An off-centre donor in a flat parabolic wire and a perpendicular magnetic field

The confinement has ω_x = 1, and B = 2 lies along z. In effective atomic units and without spin, H = ½(p + A)² + ½(x − 1)² − 1/r, with A = (0, 2x). Enclose E, the second level, in the 2D continuum.

Bounds, including intermediate ones, are rounded outwards (lower ones down, upper ones up), and each ε up to which W ≥ 0 is proved is rounded down. Gaps and percentages come from the printed numbers.

Expanded, H = H₀ − 1/r with H₀ = ½p² + 2.5x² − x + 2x p_y + 0.5. Its normal modes have Ω⁴ − 5Ω² = 0, or Ω = 0 and 2.236. So its spectrum starts at E₀ ≈ 1.118.

Giving 0.06p² to the attraction puts its level n = 3/2 at −(2/9)/0.12. Then H₀ − 0.06p² has Ω⁴ − 4.4Ω² = 0, or Ω = 0 and 2.0976; and a classical minimum of −0.6, so it's at least 0.4488. Together, E ≥ −1.4031.

To prove E ≥ ε, show that H − ε has at most one negative eigenvalue. For a share t of the kinetic energy, write H − ε = [t(p² + λ²)/2 − 1/r] + W. The bracket is diagonal in the Sturmians, which are Coulomb functions with the common exponent λ and ⟨1/r⟩ = 1. Its entries are tλn − 1, with n = radial nodes + |m| + ½, so only the first few are negative. If W ≥ 0, then W ≥ WP(PWP)⁻¹PW for any projector P (Aronszajn), and with P on a few Sturmians that leaves a finite matrix.

Now P takes all Sturmians with n ≤ N. The upper bound is Rayleigh–Ritz's in the same shells, with its own λ, and both are checked in interval arithmetic.
N | functions | λ | t | lower | upper | gap/binding | seconds, given λ
3/2 | 4 | 4.5 | 0.102 | −0.49 | 1.5 | 2.8 | 0.02
5/2 | 9 | 4 | 0.091 | −0.03 | 1.06 | 1.5 | 0.02
9/2 | 25 | 4 | 0.073 | 0.26 | 0.64 | 0.54 | 0.02
13/2 | 49 | 5 | 0.049 | 0.347 | 0.489 | 0.20 | 0.02
19/2 | 100 | 5 | 0.0466 | 0.385 | 0.423 | 0.054 | 0.07
27/2 | 196 | 5 | 0.0456 | 0.4040 | 0.41074 | 0.0095 | 0.2
39/2 | 400 | 5 | 0.045 | 0.40950 | 0.409775 | 3.9e-4 | 0.5
51/2 | 676 | 6 | 0.033 | 0.4097532 | 0.4097599 | 9.5e-6 | 2
With E₀ ≈ 1.11803399, the binding energy obeys 0.7082740 ≤ E₀ − E ≤ 0.7082808, and relative gaps use its lower end. The earlier lower bound falls short of the best upper one by 256% (shared kinetic energy). For a host like InP (mass 0.08, permittivity 12.5) the energy unit is 13.9 meV, so this level lies about 9.85 meV below E₀ at 19.3 T.

Keeping only the lowest angular momenta, at N = 27/2 and the same λ, with t searched afresh:
max abs(m) | its weight in ψ at N = 51/2 (uncertified) | lower | upper
0 | 0.0750 | −1.7 | 3.5
1 | 0.3847 | −0.20 | 1.04
2 | 0.2491 | 0.09 | 0.83
3 | 0.1780 | 0.29 | 0.57
4 | 0.0744 | 0.314 | 0.486

At N = 27/2 and λ = 5, a small t leaves more Sturmians with tλn < 1, and a large t makes W ≥ 0 fail sooner:
t | 1/(tλ) | W ≥ 0 is proved up to ε = | lower
0.005 | 40.0 | 1.0424 | none found
0.01 | 20.0 | 0.9663 | none found
0.03 | 6.67 | 0.6555 | 0.385
0.0456 | 4.39 | 0.4041 | 0.4040
0.091 | 2.20 | −0.4055 | −0.406

The best Ritz function's moments (uncertified) are ⟨1/r⟩ ≈ 0.939, ⟨x²⟩ ≈ 1.07, ⟨y²⟩ ≈ 1.01, ⟨x⟩ ≈ 0.820 and ⟨L_z⟩ ≈ −1.60.

Other levels, bounded the same way:
sector | level | lower | upper | level − E ≥ | ≤
all states | 1 | −1.30992 | −1.30969 | −1.71968 | −1.71944

Varying a factor on the confining frequencies:
factor | E₀ | binding at least | at most
0.3 | 1.011 | 0.90337 | 0.90353
0.7 | 1.059 | 0.77885 | 0.77899
1 | 1.118 | 0.70827 | 0.70829
1.4 | 1.221 | 0.63321 | 0.63390